A lower bound worked in full for disulfur difluoride (FSSF), (4e, 4o)

The model geometry is C2, with these bond lengths in Å: S1–F1, S2–F2 1.65; S1–S2 1.92. Angle: F1–S1–S2 108°. Dihedral: F1–S1–S2–F2 −89°. H is the Coulomb Hamiltonian of 4 electrons in the 4 natural orbitals of a ¹A CASSCF/cc-pVDZ solution, with 23 inner orbitals (12 a, 11 b) kept full.

Orbitals (C2 labels; main atomic weights):
1 (a), 2 (b): σ(S–F); F 2p 71%, S 3p 26%
3 (b): σ*(S–F); S 3p 55%, F 2p 22%, non-valence 13%
4 (a): σ*(S–F); S 3p 55%, F 2p 22%, non-valence 14%

With E_pq = Σ_σ a†_pσ a_qσ, and leaving out the constant energy of the nuclei and inner orbitals, H = Σ h_pq E_pq + ½ Σ (pq|rs)(E_pq E_rs − δ_qr E_ps). The integrals below, rounded to whole millihartrees (mEh), define this finite model, whose lower bounds say nothing about the continuum. Those not related to them by permutation symmetry are zero.
h₁₁ = −1832, h₂₂ = −1820, h₃₃ = −1062, h₄₄ = −1046, h₁₄ = 147, h₂₃ = −151
(11|11) = 446, (22|22) = 441, (33|33) = 441, (44|44) = 440, (11|22) = 443, (11|33) = 426, (11|44) = 427, (22|33) = 426, (22|44) = 424, (33|44) = 437
(12|12) = 267, (13|13) = 102, (14|14) = 108, (23|23) = 108, (24|24) = 101, (34|34) = 224
(11|14) = −81, (11|23) = 83, (12|13) = 103, (12|24) = −103, (12|34) = −233, (13|24) = −101, (13|34) = −79, (14|22) = −81, (14|23) = −107, (14|33) = −54, (14|44) = −51, (22|23) = 81, (23|33) = 52, (23|44) = 54, (24|34) = 79

Enclose its lowest singlet energy E by a trial state and a certificate short enough to check.

Energy bounds are rounded outwards (lower ones down, upper ones up), and floors on eigenvalues and the certificate's constant are rounded down. Gaps come from the printed energies.

The determinant Φ with occupations |2200⟩ has E₀ = 2h₁₁ + 2h₂₂ + (11|11) + (22|22) + 4(11|22) − 2(12|12) = −5179. These orthogonal functions have its spin:
E₃₂E₄₁Φ, with squared norm 4 and coupling to Φ −2(13|24) + 4(14|23) = −226
E₃₁²Φ/2, with coupling to Φ (13|13) = 102, lies −2h₁₁ + 2h₃₃ − (11|11) + (33|33) − 4(11|22) + 4(22|33) + 2(12|12) − 2(23|23) = 1785 above it
E₄₂²Φ/2, with coupling to Φ (24|24) = 101
E₃₂²Φ/2, with coupling to Φ (23|23) = 108
E₄₁²Φ/2, with coupling to Φ (14|14) = 108
On Φ and these, H − E₀ has the lower triangle [0; −226, 7484; 102, 668, 1785; 101, 668, 0, 1801; 108, 38, 267, 224, 1778; 108, 38, 224, 267, 0, 1822]. The coefficients 1, 0.04, −0.06, −0.06, −0.04, −0.04 give E ≤ −5179 − 31.0184/1.0168 ≤ −5209.50. Full CI, which is numerically exact, gives E ≤ −5233.895, so the correlation energy E₀ − E is 54.895 mEh.

On 4 electrons, H is a sum over pairs of K = (h + h′)/3 + v, where h and h′ act on the pair's two electrons and v is their repulsion. A singlet has on average 3 singlet and 3 triplet pairs. Each costs at least K's lowest eigenvalue for its spin (the D condition). The normalized pair 11 has 2×(−1832)/3 + 446 = −775.3, and 12 has (−1832 − 1820)/3 + 443 ± 267. Here are K's blocks, as rounded lower triangles, each with a floor on its eigenvalues that was proved by exact elimination.
Singlet 11, 14, 22, 23, 33, 44: [−775.3; −45.3, −424.3; 267.0, −145.7, −772.3; 145.7, −334.0, 43.4, −426.7; 102.0, −111.7, 108.0, 2.4, −267.0; 108.0, −2.8, 101.0, 111.7, 224.0, −257.3] ≥ −1074.9
Singlet 12, 13, 24, 34: [−507.3; 135.7, −436.7; −135.0, −340.0, −430.3; −208.0, −84.0, 82.7, −41.7] ≥ −773.6
Triplet 12, 13, 24, 34: [−1041.3; −70.3, −640.7; −71.0, −126.0, −632.3; 6.0, −74.0, −75.3, −489.7] ≥ −1074.8
Triplet 14, 23: [−640.3; −132.0, −642.7] ≥ −773.6
So E ≥ −3×1074.9 − 3×1074.8 = −6449.1, a gap of 2214% of the correlation energy.

Holes give the Q condition. The full shell has the Fock elements F₁₁ = −1832 + 446 + 2×443 − 267 + 2×426 − 102 + 2×427 − 108 = 729, F₂₂ = −1820 + 441 + 2×443 − 267 + 2×426 − 108 + 2×424 − 101 = 731, F₃₃ = −1062 + 441 + 2×426 − 102 + 2×426 − 108 + 2×437 − 224 = 1523, F₄₄ = −1046 + 440 + 2×427 − 108 + 2×424 − 101 + 2×437 − 224 = 1537, F₁₄ = −73 and F₂₃ = 74, and the energy tr(h + F) = −1240. Its 4 holes have −F for h and the same repulsion, and form 3 singlet and 3 triplet pairs.
Singlet 11, 14, 22, 23, 33, 44: [−40.0; −80.1, −220.3; 267.0, −145.7, −46.3; 145.7, −334.0, 79.7, −217.3; 102.0, −111.7, 108.0, 38.7, −574.3; 108.0, −37.7, 101.0, 111.7, 224.0, −584.7] ≥ −823.8
Singlet 12, 13, 24, 34: [223.3; 161.3, −222.7; −159.7, −340.0, −231.0; −208.0, −108.7, 108.3, −359.0] ≥ −566.9
Triplet 12, 13, 24, 34: [−310.7; −44.7, −426.7; −46.3, −126.0, −433.0; 6.0, −49.3, −49.7, −807.0] ≥ −825.5
Triplet 14, 23: [−436.3; −132.0, −433.3] ≥ −566.9
So E ≥ −1240 − 3×823.8 − 3×825.5 = −6187.9, a gap of 1738%.

Subtracting squares first does better. Let γ_pq = ⟨E_pq⟩ and Γ_pq,rs = Σ_στ ⟨a†_pσ a†_qτ a_sτ a_rσ⟩ = Γ_qp,sr = Γ_rs,pq in a real state, so that ⟨H⟩ = Σ h_pq γ_pq + ½ Σ (pr|qs) Γ_pq,rs. ‖B‖² is ⟨B†B⟩ summed over any spin components, P†_pq = a†_p↑a†_q↓ + a†_q↑a†_p↓ (one term if p = q), and σ_pq = a†_p σ a_q with Pauli's matrices.
s₁ = ‖P†₁₂ + 0.56P†₁₃ − 0.56P†₂₄ − 0.14P†₃₄‖² = 3.2936 − 1.3136γ₁₁ − 1.3136γ₂₂ − 0.3332γ₃₃ − 0.3332γ₄₄ + 1.2768γ₁₄ − 1.2768γ₂₃ + Γ₁₂,₁₂ + Γ₁₂,₂₁ + 0.3136Γ₁₃,₁₃ + 0.3136Γ₁₃,₃₁ + 0.3136Γ₂₄,₂₄ + 0.3136Γ₂₄,₄₂ + 0.0196Γ₃₄,₃₄ + 0.0196Γ₃₄,₄₃ + 1.12Γ₁₂,₁₃ − 1.12Γ₁₂,₂₄ + 1.12Γ₁₂,₃₁ − 0.28Γ₁₂,₃₄ − 1.12Γ₁₂,₄₂ − 0.28Γ₁₂,₄₃ − 0.6272Γ₁₃,₂₄ − 0.1568Γ₁₃,₃₄ − 0.6272Γ₁₃,₄₂ − 0.1568Γ₁₃,₄₃ + 0.1568Γ₂₄,₃₄ + 0.1568Γ₂₄,₄₃
s₂ = ‖P†₁₁ + 0.99P†₂₂ + 0.14P†₃₃ + 0.14P†₄₄‖² = 2.0193 − γ₁₁ − 0.9801γ₂₂ − 0.0196γ₃₃ − 0.0196γ₄₄ + 0.5Γ₁₁,₁₁ + 0.49005Γ₂₂,₂₂ + 0.0098Γ₃₃,₃₃ + 0.0098Γ₄₄,₄₄ + 0.99Γ₁₁,₂₂ + 0.14Γ₁₁,₃₃ + 0.14Γ₁₁,₄₄ + 0.1386Γ₂₂,₃₃ + 0.1386Γ₂₂,₄₄ + 0.0196Γ₃₃,₄₄
s₃ = ‖P†₂₃ − P†₁₄ + 0.89P†₁₁ + 0.08P†₄₄‖² = 4.7985 − 1.7921γ₁₁ − γ₂₂ − γ₃₃ − 1.0064γ₄₄ + 1.94γ₁₄ + 0.39605Γ₁₁,₁₁ + Γ₁₄,₁₄ + Γ₁₄,₄₁ + Γ₂₃,₂₃ + Γ₂₃,₃₂ + 0.0032Γ₄₄,₄₄ − 1.78Γ₁₁,₁₄ + 1.78Γ₁₁,₂₃ + 0.0712Γ₁₁,₄₄ − 2Γ₁₄,₂₃ − 2Γ₁₄,₃₂ − 0.16Γ₁₄,₄₄ + 0.16Γ₂₃,₄₄
s₄ = ‖P†₁₄ − 0.98P†₂₃ − 0.88P†₂₂ − 0.08P†₃₃‖² = 4.7016 − γ₁₁ − 1.7348γ₂₂ − 0.9668γ₃₃ − γ₄₄ − 1.8816γ₂₃ + Γ₁₄,₁₄ + Γ₁₄,₄₁ + 0.3872Γ₂₂,₂₂ + 0.9604Γ₂₃,₂₃ + 0.9604Γ₂₃,₃₂ + 0.0032Γ₃₃,₃₃ − 1.76Γ₁₄,₂₂ − 1.96Γ₁₄,₂₃ − 1.96Γ₁₄,₃₂ − 0.16Γ₁₄,₃₃ + 1.7248Γ₂₂,₂₃ + 0.0704Γ₂₂,₃₃ + 0.1568Γ₂₃,₃₃
s₅ = ‖P†₁₂ − 0.93P†₁₃ + 0.88P†₂₄ − 0.12P†₃₄‖² = 5.3074 − 1.8649γ₁₁ − 1.7744γ₂₂ − 0.8793γ₃₃ − 0.7888γ₄₄ − 1.9832γ₁₄ + 2.0712γ₂₃ + Γ₁₂,₁₂ + Γ₁₂,₂₁ + 0.8649Γ₁₃,₁₃ + 0.8649Γ₁₃,₃₁ + 0.7744Γ₂₄,₂₄ + 0.7744Γ₂₄,₄₂ + 0.0144Γ₃₄,₃₄ + 0.0144Γ₃₄,₄₃ − 1.86Γ₁₂,₁₃ + 1.76Γ₁₂,₂₄ − 1.86Γ₁₂,₃₁ − 0.24Γ₁₂,₃₄ + 1.76Γ₁₂,₄₂ − 0.24Γ₁₂,₄₃ − 1.6368Γ₁₃,₂₄ + 0.2232Γ₁₃,₃₄ − 1.6368Γ₁₃,₄₂ + 0.2232Γ₁₃,₄₃ − 0.2112Γ₂₄,₃₄ − 0.2112Γ₂₄,₄₃
s₆ = ‖σ₁₃ − σ₂₄ + 0.14σ₄₂ − 0.14σ₃₁‖² = 0.0588γ₁₁ + 0.0588γ₂₂ + 3γ₃₃ + 3γ₄₄ − 2.0392Γ₁₃,₁₃ − 1.0196Γ₁₃,₃₁ − 2.0392Γ₂₄,₂₄ − 1.0196Γ₂₄,₄₂ + 0.84Γ₁₁,₃₃ − 0.56Γ₁₂,₃₄ − 1.12Γ₁₂,₄₃ + 4.0784Γ₁₄,₂₃ + 2.0392Γ₁₄,₃₂ + 0.84Γ₂₂,₄₄
s₇ = ‖σ₁₄ − 0.99σ₂₃ + 0.13σ₃₂ − 0.13σ₄₁‖² = 0.0507γ₁₁ + 0.0507γ₂₂ + 2.9403γ₃₃ + 3γ₄₄ − 2.0338Γ₁₄,₁₄ − 1.0169Γ₁₄,₄₁ − 1.994Γ₂₃,₂₃ − 0.997Γ₂₃,₃₂ + 0.78Γ₁₁,₄₄ − 1.0348Γ₁₂,₃₄ − 0.5174Γ₁₂,₄₃ + 4.0276Γ₁₃,₂₄ + 2.0138Γ₁₃,₄₂ + 0.7722Γ₂₂,₃₃
s₈ = ‖E₂₃ − 0.98E₁₄ + 0.18E₃₂ − 0.18E₄₁‖² = 0.0324γ₁₁ + 0.0324γ₂₂ + γ₃₃ + 0.9604γ₄₄ + 0.9928Γ₁₄,₄₁ + 1.0324Γ₂₃,₃₂ + 0.3528Γ₁₁,₄₄ − 0.7128Γ₁₂,₄₃ − 2.0248Γ₁₃,₄₂ + 0.36Γ₂₂,₃₃
s₉ = ‖σ₂₂ + 0.96σ₁₁‖² = 2.7648γ₁₁ + 3γ₂₂ − 2.7648Γ₁₁,₁₁ − 1.92Γ₁₂,₁₂ − 3.84Γ₁₂,₂₁ − 3Γ₂₂,₂₂
s₁₀ = ‖P†₂₄ + 0.96P†₁₃ + 0.01P†₁₂‖² = 3.8434 − 0.9217γ₁₁ − 1.0001γ₂₂ − 0.9216γ₃₃ − γ₄₄ − 0.02γ₁₄ − 0.0192γ₂₃ + 0.0001Γ₁₂,₁₂ + 0.0001Γ₁₂,₂₁ + 0.9216Γ₁₃,₁₃ + 0.9216Γ₁₃,₃₁ + Γ₂₄,₂₄ + Γ₂₄,₄₂ + 0.0192Γ₁₂,₁₃ + 0.02Γ₁₂,₂₄ + 0.0192Γ₁₂,₃₁ + 0.02Γ₁₂,₄₂ + 1.92Γ₁₃,₂₄ + 1.92Γ₁₃,₄₂

In ⟨H⟩ − 252.9s₁ − 265s₂ − 105s₃ − 107s₄ − 51.1s₅ − 37s₆ − 31s₇ − 9s₈ − 4.5s₉ − 0.1s₁₀, these coefficients change:
constant: −3.2936×252.9 − 2.0193×265 − 4.7985×105 − 4.7016×107 − 5.3074×51.1 − 3.8434×0.1 ≥ −2646.58
γ₁₁: −1832 + 1.3136×252.9 + 265 + 1.7921×105 + 107 + 1.8649×51.1 − 0.0588×37 − 0.0507×31 − 0.0324×9 − 2.7648×4.5 + 0.9217×0.1 ≈ −860.71
γ₂₂: −1820 + 1.3136×252.9 + 0.9801×265 + 105 + 1.7348×107 + 1.7744×51.1 − 0.0588×37 − 0.0507×31 − 0.0324×9 − 3×4.5 + 1.0001×0.1 ≈ −864.21
γ₃₃: −1062 + 0.3332×252.9 + 0.0196×265 + 105 + 0.9668×107 + 0.8793×51.1 − 3×37 − 2.9403×31 − 9 + 0.9216×0.1 ≈ −930.22
γ₄₄: −1046 + 0.3332×252.9 + 0.0196×265 + 1.0064×105 + 107 + 0.7888×51.1 − 3×37 − 3×31 − 0.9604×9 + 0.1 ≈ −916.1
γ₁₄: 294 − 1.2768×252.9 − 1.94×105 + 1.9832×51.1 + 0.02×0.1 ≈ −131.26
γ₂₃: −302 + 1.2768×252.9 + 1.8816×107 − 2.0712×51.1 + 0.0192×0.1 ≈ 116.4
Γ₁₁,₁₁: 223 − 0.5×265 − 0.39605×105 + 2.7648×4.5 ≈ 61.36
Γ₁₂,₁₂: 443 − 252.9 − 51.1 + 1.92×4.5 − 0.0001×0.1 ≈ 147.64
Γ₁₂,₂₁: 267 − 252.9 − 51.1 + 3.84×4.5 − 0.0001×0.1 ≈ −19.72
Γ₁₃,₁₃: 426 − 0.3136×252.9 − 0.8649×51.1 + 2.0392×37 − 0.9216×0.1 ≈ 377.85
Γ₁₃,₃₁: 102 − 0.3136×252.9 − 0.8649×51.1 + 1.0196×37 − 0.9216×0.1 ≈ 16.13
Γ₁₄,₁₄: 427 − 105 − 107 + 2.0338×31 ≈ 278.05
Γ₁₄,₄₁: 108 − 105 − 107 + 1.0169×31 − 0.9928×9 ≈ −81.41
Γ₂₂,₂₂: 220.5 − 0.49005×265 − 0.3872×107 + 3×4.5 ≈ 62.71
Γ₂₃,₂₃: 426 − 105 − 0.9604×107 + 1.994×31 ≈ 280.05
Γ₂₃,₃₂: 108 − 105 − 0.9604×107 + 0.997×31 − 1.0324×9 ≈ −78.15
Γ₂₄,₂₄: 424 − 0.3136×252.9 − 0.7744×51.1 + 2.0392×37 − 0.1 ≈ 380.47
Γ₂₄,₄₂: 101 − 0.3136×252.9 − 0.7744×51.1 + 1.0196×37 − 0.1 ≈ 19.74
Γ₃₃,₃₃: 220.5 − 0.0098×265 − 0.0032×107 ≈ 217.56
Γ₃₄,₃₄: 437 − 0.0196×252.9 − 0.0144×51.1 ≈ 431.31
Γ₃₄,₄₃: 224 − 0.0196×252.9 − 0.0144×51.1 ≈ 218.31
Γ₄₄,₄₄: 220 − 0.0098×265 − 0.0032×105 ≈ 217.07
Γ₁₁,₁₄: −162 + 1.78×105 = 24.9
Γ₁₁,₂₂: 267 − 0.99×265 = 4.65
Γ₁₁,₂₃: 206 − 1.78×105 = 19.1
Γ₁₁,₃₃: 102 − 0.14×265 − 0.84×37 = 33.82
Γ₁₁,₄₄: 108 − 0.14×265 − 0.0712×105 − 0.78×31 − 0.3528×9 ≈ 36.07
Γ₁₂,₁₃: 166 − 1.12×252.9 + 1.86×51.1 − 0.0192×0.1 ≈ −22.2
Γ₁₂,₂₄: −206 + 1.12×252.9 − 1.76×51.1 − 0.02×0.1 = −12.69
Γ₁₂,₃₁: 206 − 1.12×252.9 + 1.86×51.1 − 0.0192×0.1 ≈ 17.8
Γ₁₂,₃₄: −202 + 0.28×252.9 + 0.24×51.1 + 0.56×37 + 1.0348×31 ≈ −66.13
Γ₁₂,₄₂: −162 + 1.12×252.9 − 1.76×51.1 − 0.02×0.1 = 31.31
Γ₁₂,₄₃: −214 + 0.28×252.9 + 0.24×51.1 + 1.12×37 + 0.5174×31 + 0.7128×9 ≈ −67.03
Γ₁₃,₂₄: −466 + 0.6272×252.9 + 1.6368×51.1 − 4.0276×31 − 1.92×0.1 ≈ −348.79
Γ₁₃,₃₄: −158 + 0.1568×252.9 − 0.2232×51.1 ≈ −129.75
Γ₁₃,₄₂: −214 + 0.6272×252.9 + 1.6368×51.1 − 2.0138×31 + 2.0248×9 − 1.92×0.1 ≈ −16.14
Γ₁₃,₄₃: −108 + 0.1568×252.9 − 0.2232×51.1 ≈ −79.75
Γ₁₄,₂₂: −206 + 1.76×107 = −17.68
Γ₁₄,₂₃: −466 + 2×105 + 1.96×107 − 4.0784×37 ≈ −197.18
Γ₁₄,₃₂: −202 + 2×105 + 1.96×107 − 2.0392×37 ≈ 142.27
Γ₁₄,₃₃: −158 + 0.16×107 = −140.88
Γ₁₄,₄₄: −102 + 0.16×105 = −85.2
Γ₂₂,₂₃: 162 − 1.7248×107 ≈ −22.55
Γ₂₂,₃₃: 108 − 0.1386×265 − 0.0704×107 − 0.7722×31 − 0.36×9 = 36.56
Γ₂₂,₄₄: 101 − 0.1386×265 − 0.84×37 ≈ 33.19
Γ₂₃,₃₃: 104 − 0.1568×107 ≈ 87.22
Γ₂₃,₄₄: 158 − 0.16×105 = 141.2
Γ₂₄,₃₄: 108 − 0.1568×252.9 + 0.2112×51.1 ≈ 79.14
Γ₂₄,₄₃: 158 − 0.1568×252.9 + 0.2112×51.1 ≈ 129.14
Γ₃₃,₄₄: 224 − 0.0196×265 ≈ 218.81
Sharing each, unrounded, among its equal moments gives new integrals, and a new K.
Singlet 11, 14, 22, 23, 33, 44: [−451.10; −13.33, −395.64; 4.65, −12.50, −450.73; 13.51, −27.46, 11.49, −396.24; 33.82, −99.62, 36.56, 89.11, −185.02; 36.07, −91.18, 33.19, 99.84, 218.81, −176.60] ≥ −456.29
Singlet 12, 13, 24, 34: [−447.05; 17.20, −203.00; −12.57, −182.46, −193.22; −66.58, −126.63, 123.54, 34.17] ≥ −456.23
Triplet 12, 13, 24, 34: [−407.61; −0.60, −235.25; −0.12, −166.33, −232.71; 0.45, −3.12, −5.60, −402.44] ≥ −407.67
Triplet 14, 23: [−232.81; −169.73, −239.94] ≥ −406.15
So E ≥ −2646.58 − 3×456.29 − 3×407.67 = −5238.46, a gap of 8.3%, and with the short trial state −5238.46 ≤ E ≤ −5209.50.

What each square buys, with the weights optimized afresh each time:
square | E ≥ with those up to it | E ≥ with all but it
s₁ | −5801 | −5897
s₂ | −5392.1 | −5746
s₃ | −5378.0 | −5359.6
s₄ | −5335.8 | −5353.8
s₅ | −5258.8 | −5314.3
s₆ | −5248.9 | −5252.6
s₇ | −5241.9 | −5248.0
s₈ | −5238.6 | −5241.0
s₉ | −5237.8 | −5238.5
s₁₀ | −5237.8 | −5237.8

A semidefinite program over all squares of aa, a†a† and a†a (DQG) certifies −5233.911 (a gap of 0.029%, in 0.02 s). Adding T1 and T2′, the sums of two squares of cubic operators whose three-electron terms cancel, gives −5233.896 (exact but for rounding).